Bounds on the magnetization of the Hubbard model on a chain with four-rings and four sites per cell at n = 1

Spin-½ electrons move on an infinite one-dimensional lattice with sites A, B, C and D in each cell. Each cell's bonds, with the far end's cell offset in brackets, are of five types:
  α: A–C
  β: A–D
  γ: B–C
  δ: A–B(1), B–A(1)
  ζ: B–B(1)
Coordination numbers are 4 for A, 5 for B, 2 for C, and 1 for D.

  H = −Σ_bonds t T_ij + Σ_sites (U/2) q_i²,

with T_ij = Σ_σ (c†_iσ c_jσ + h.c.) and q_i = n_i − 1. Here t = 1 and U = 8. There is n = 1 electron per site. Let m be twice the total Sᶻ per site, and e(m) the lowest energy per site at that m. How large can m be in a ground state, with and without a field term −b m?

Bounds are rounded outwards (lower ones down, upper ones up), the lines' intercepts down and trial values Φ up; a tiny safety margin can shift even round values. Percentages come from the printed numbers, and the percentage of saturation is rounded up.

Lower bounds come from Anderson's argument. In a symmetry-averaged state equivalent terms have equal means, so one cell of H − 2bSᶻ has the same mean as any cluster operator h with the same total coefficient for each type of term. That mean is at least the lowest level of h over all particle numbers, or the sum of these if several clusters share h. The coefficients are optimized on the sites A0 B0 C0 B1 (I) and A0 B0 C0 D0 (II), and then on A0 B0 A1 B1 C1 D1 A2 B2, there with T_ij and S_i·S_j allowed on further pairs (S_i the spin at i), in 11 s a point. Sites are named by position, so B1 is site B of cell 1. Upper bounds are from matrix-product states of bond dimension up to 56. The gap between the two is given relative to the energy 0.405 that the lowest trial state gains over uncorrelated sites, filled at random so as to minimize just the on-site terms. These have energy 0.

At m = 1/4, with sites numbered from 1 as listed, the coefficients on four sites, at b = 0.4, round to
  h on I = −0.93 T_13 − 0.92 T_23 − 2 T_14 − T_24 + 3.94 q_1² − 0.16 q_2² + 4.17 q_4² + 3.65 q_3² − 0.08 Sᶻ_1 − 0.42 Sᶻ_2 − 0.33 Sᶻ_4 − 0.71 Sᶻ_3.
  h on II = −0.07 T_13 − T_14 − 0.08 T_23 + 0.06 q_1² − 0.01 q_2² + 0.35 q_3² + 4 q_4² − 0.72 Sᶻ_1 − 0.05 Sᶻ_2 − 0.09 Sᶻ_3 − 0.8 Sᶻ_4.
With 0, 1, 2, … electrons the lowest levels are about 11.60, 5.12, 0.49, −2.701, −2.698, −2.701, 0.49, 5.12, 11.60 on I; 4.40, −0.24, −0.67, −0.902, −0.901, −0.902, −0.67, −0.24, 4.40 on II. The proved minima give e ≥ [−2.7013 − 0.9021 + 0.4]/4 ≥ −0.801. A separate certificate, not shown, has less rounded coefficients, and its own minima over all particle numbers give −0.800.

At m = 5/6, the coefficients on four sites, at b = 1.76, round to
  h on I = −T_13 − T_23 − 2 T_14 − T_24 + 4.01 q_1² + 0.2 q_2² + 3.8 q_4² + 4 q_3² − 3.14 Sᶻ_1 − 1.37 Sᶻ_2 − 2.15 Sᶻ_4 − 3.52 Sᶻ_3.
  h on II = −T_14 − 0.01 q_1² + 4 q_4² − 0.38 Sᶻ_1 − 3.52 Sᶻ_4.
The levels are about 12.01, 4.28, −1.34, −4.71, −5.090, −4.71, −1.34, 4.28, 12.01 on I; 3.99, −1.944, −1.950, −1.950, −1.950, −1.950, −1.950, −1.944, 3.99 on II. The proved minima give e ≥ [−5.0901 − 1.9501 + 1.76 × 10/3]/4 ≥ −0.294. A separate certificate with less rounded coefficients gives −0.293.

The table's other lower bounds, including all those on 8 sites, come from separate certificates that are not shown. Unless stated otherwise, what follows uses the better lower bound in each row. Full polarization is m = 1. Each certificate holds at every m, as a line of slope b below e(m).
m | lower bound, 4 sites | lower bound, 8 sites | upper bound | gap | the better bound's line
0 | −0.877 | −0.456 | −0.405 | 13% | −0.456
1/4 | −0.800 | −0.446 | −0.388 | 14% | −0.47 + 0.093m
1/2 | −0.674 | −0.403 | −0.337 | 16% | −0.541 + 0.275m
2/3 | −0.564 | −0.334 | −0.266 | 17% | −0.71 + 0.564m
3/4 | −0.440 | −0.286 | −0.221 | 16% | −0.719 + 0.577m
5/6 | −0.293 | −0.226 | −0.166 | 15% | −1.355 + 1.354m
The fully polarized state is a single product state, with e(1) = 0 exactly.

Without a field, no line may lie above a trial energy at the ground state's m. Here the state with m = 0 reaches −0.405, so m ≤ (−0.405 + 0.541)/0.275 ≤ 0.50. That is 50% of saturation at most. The lattice is bipartite with equal sublattices and half filled, so by Lieb's theorem finite periodic samples of even length have singlet ground states. By convexity and spin reversal e(0) is the minimum, so full polarization costs at least 0.000 + 0.405 = 0.405 and at most 0.000 + 0.456 = 0.456 per site. To beat the state with m = 5/6, saturation needs b ≥ (0.000 + 0.166)/(1/6) ≥ 0.996.

In a field, m minimizes e − bm. A line a + sm and a trial value Φ of e − bm then require a + (s − b)m ≤ Φ.
  At b = 0.3 the state with m = 1/2 reaches −0.487, so m ≥ (−0.487 + 0.456)/(0 − 0.3) ≥ 0.10 and m ≤ (−0.487 + 1.355)/(1.354 − 0.3) ≤ 0.83.
  At b = 0.5 the state with m = 2/3 reaches −0.599, so m ≥ (−0.599 + 0.470)/(0.093 − 0.5) ≥ 0.31 and m ≤ (−0.599 + 1.355)/(1.354 − 0.5) ≤ 0.89.
  At b = 0.8 the state with m = 5/6 reaches −0.832, so m ≥ (−0.832 + 0.541)/(0.275 − 0.8) ≥ 0.55 and m ≤ (−0.832 + 1.355)/(1.354 − 0.8) ≤ 0.95.
  At b = 1.1 the state with m = 1 reaches −1.100, so m ≥ (−1.100 + 0.719)/(0.577 − 1.1) ≥ 0.72.

Convexity also brackets the field that holds a given m between chords (lower limits under 0.01 are left out):
  m = 1/4: b ≤ (−0.266 + 0.446)/(5/12) ≤ 0.44
  m = 1/2: b ≤ (−0.166 + 0.403)/(1/3) ≤ 0.72
  m = 2/3: b ≥ (−0.334 + 0.388)/(5/12) ≥ 0.12 and b ≤ (0.000 + 0.334)/(1/3) ≤ 1.01
  m = 3/4: b ≥ (−0.286 + 0.388)/0.5 ≥ 0.20 and b ≤ (0.000 + 0.286)/0.25 ≤ 1.15
  m = 5/6: b ≥ (−0.226 + 0.337)/(1/3) ≥ 0.33 and b ≤ (0.000 + 0.226)/(1/6) ≤ 1.36